The monomer–dimer gas on a two-dimensional net with coordination 3, 5 and 6

The infinite net has sites A, B, C and D in each cell (r₁,r₂). The bonds are A–A(0,1), A–B, A–B(−1,0), A–C, A–C(0,−1), B–B(0,1), B–D, B–D(0,−1), C–D, D–D(0,1) and their translates, where a bare letter means cell 0. Dimers cover bonds, no two sharing a site, with activity z = 1. Bound the pressure p = lim (ln Z)/N per site.

Bounds are rounded outwards (lower ones down, upper ones up). Gaps and percentages come from the printed numbers.

By Heilmann–Lieb the matching polynomial's roots are real, with squares x ≤ 4(6 − 1) = 20. So p is the mean of g(x) = ½ ln(1 + x), whose derivatives alternate in sign. By Godsil, ⟨xᵏ⟩ counts closed walks of length 2k on the tree of self-avoiding paths.

From A, the paths of 1, 2, … steps number 6, 24, 98, 388, 1458, and the closed walks of 2, 4, … steps 6, 6² + 4×5 + 2×2 = 60, 6³ + 2×6×24 + 4×5² + 2×2² + 98 = 710, then 9162 and 124532.
From B, the paths of 1, 2, … steps number 6, 28, 108, 402, 1534, and the closed walks of 2, 4, … steps 6, 6² + 4×5 + 2×4 = 64, 6³ + 2×6×28 + 4×5² + 2×4² + 108 = 792, then 10498 and 144890.
From C, the paths of 1, 2, … steps number 3, 14, 60, 248, 976, and the closed walks of 2, 4, … steps 3, 3² + 2×5 + 4 = 23, 3³ + 2×3×14 + 2×5² + 4² + 60 = 237, then 2809 and 36059.
From D, the paths of 1, 2, … steps number 5, 20, 84, 340, 1308, and the closed walks of 2, 4, … steps 5, 5² + 2×5 + 2 + 2×4 = 45, 5³ + 2×5×20 + 2×5² + 2² + 2×4² + 84 = 495, then 6043 and 78599.
With three rings of 3 bonds per cell, the mean first departs from that on the tree of all non-reversing paths at k = 3: 563 − 6×3/4 = 1117/2.

For k = 0, 1, …, the moments mₖ = ⟨xᵏ⟩ begin 1, 5, 48, 1117/2, 7128, 96020, 2679363/2, 19154938. The means of (20 − x)xᵏ begin 15, 52, 803/2, 4042, 46540, 1161437/2.

A Gauss, Radau or Lobatto rule replaces the spectrum by a few weighted nodes with the same moments up to order K, fixing none, one or both ends of x's range as nodes. The others are the roots of a polynomial that is orthogonal under the weight which vanishes at those ends. The rule integrates a Hermite interpolant of g, whose remainder has one sign, so rules with a node at 0 give lower bounds and the others upper bounds.
K = 1: Lobatto gives (3/4) g(0) + (1/4) g(20), so p ≥ 0.380.
   Gauss gives g(5), so p ≤ 0.896.
K = 2: Radau gives (23/48) g(0) + (25/48) g(48/5), so p ≥ 0.614.
   Radau gives (225/248) g(52/15) + (23/248) g(20) ≈ 0.6789 + 0.1412, so p ≤ 0.821.
K = 3: Lobatto gives 0.4133 g(0) + 0.54848 g(803/104) + 0.038254 g(20) ≈ 0 + 0.594 + 0.058, so p ≥ 0.652.
   Gauss, from the roots of 46x² − 637x + 977, gives 0.6862 g(1.757) + 0.3138 g(12.09) ≈ 0.348 + 0.404, so p ≤ 0.752.
K = 4: Radau, from the roots of 1954x² − 35328x + 120887, gives 0.3147 g(0) + 0.4768 g(4.584) + 0.2085 g(13.50) ≈ 0 + 0.4100 + 0.2788, so p ≥ 0.688.
   Radau, from the roots of 13274x² − 159008x + 195927, gives 0.6244 g(1.395) + 0.3592 g(10.58) + 0.01636 g(20) ≈ 0.273 + 0.440 + 0.025, so p ≤ 0.738.
K = 5: Lobatto, from the roots of 65309x² − 1062956x + 3130728, gives 0.2860 g(0) + 0.4579 g(3.861) + 0.2492 g(12.41) + 0.006922 g(20) ≈ 0 + 0.362 + 0.323 + 0.011, so p ≥ 0.696.
   Gauss, from the roots of 76078x³ − 1688154x² + 9036560x − 6640971, gives 0.50506 g(0.8711) + 0.34518 g(6.997) + 0.14976 g(14.32) ≈ 0.1582 + 0.3588 + 0.2044, so p ≤ 0.722.

Gaps are relative to the last row's midpoint, p ≈ 0.711, and some odd K are skipped.
K | p ≥ | p ≤ | gap/p
6 | 0.704 | 0.719 | 2.1%
7 | 0.7065 | 0.7138 | 1.0%
8 | 0.7089 | 0.7129 | 0.56%
10 | 0.7101 | 0.7114 | 0.18%
12 | 0.71050 | 0.71090 | 0.056%
These rules and 12 exact moments took 2 s. The Mayer series begins 5/2 − 12 + 1117/12 − 891 ≈ −807.4, with growing terms. Over a range of z, K = 8 gives:
z | p ≥ | p ≤
1/4 | 0.337658 | 0.337715
1/2 | 0.50467 | 0.50532
1 | 0.7089 | 0.7129
2 | 0.942 | 0.958
4 | 1.197 | 1.236
10 | 1.552 | 1.641

The covered share of the sites is ρ = ⟨zx/(1 + zx)⟩. Its derivatives in x alternate too, and the rules without the top node are Padé approximants. These are the first few.
ρ ≤ 5z/(1 + 5z) ≤ 0.8334
ρ ≥ 25z/(5 + 48z) ≥ 0.4716
ρ ≤ (230z + 977z²)/(46 + 637z + 977z²) ≤ 0.7272
ρ ≥ (9770z + 82848z²)/(1954 + 35328z + 120887z²) ≥ 0.5855
ρ ≤ (380390z + 4789026z² + 6640971z³)/(76078 + 1688154z + 9036560z² + 6640971z³) ≤ 0.6772
K = 12 gives 0.6434 ≤ ρ ≤ 0.6459. The Bethe approximation, which ignores rings, gives p ≈ 0.7124, and that lies 0.21% of p above the upper bound.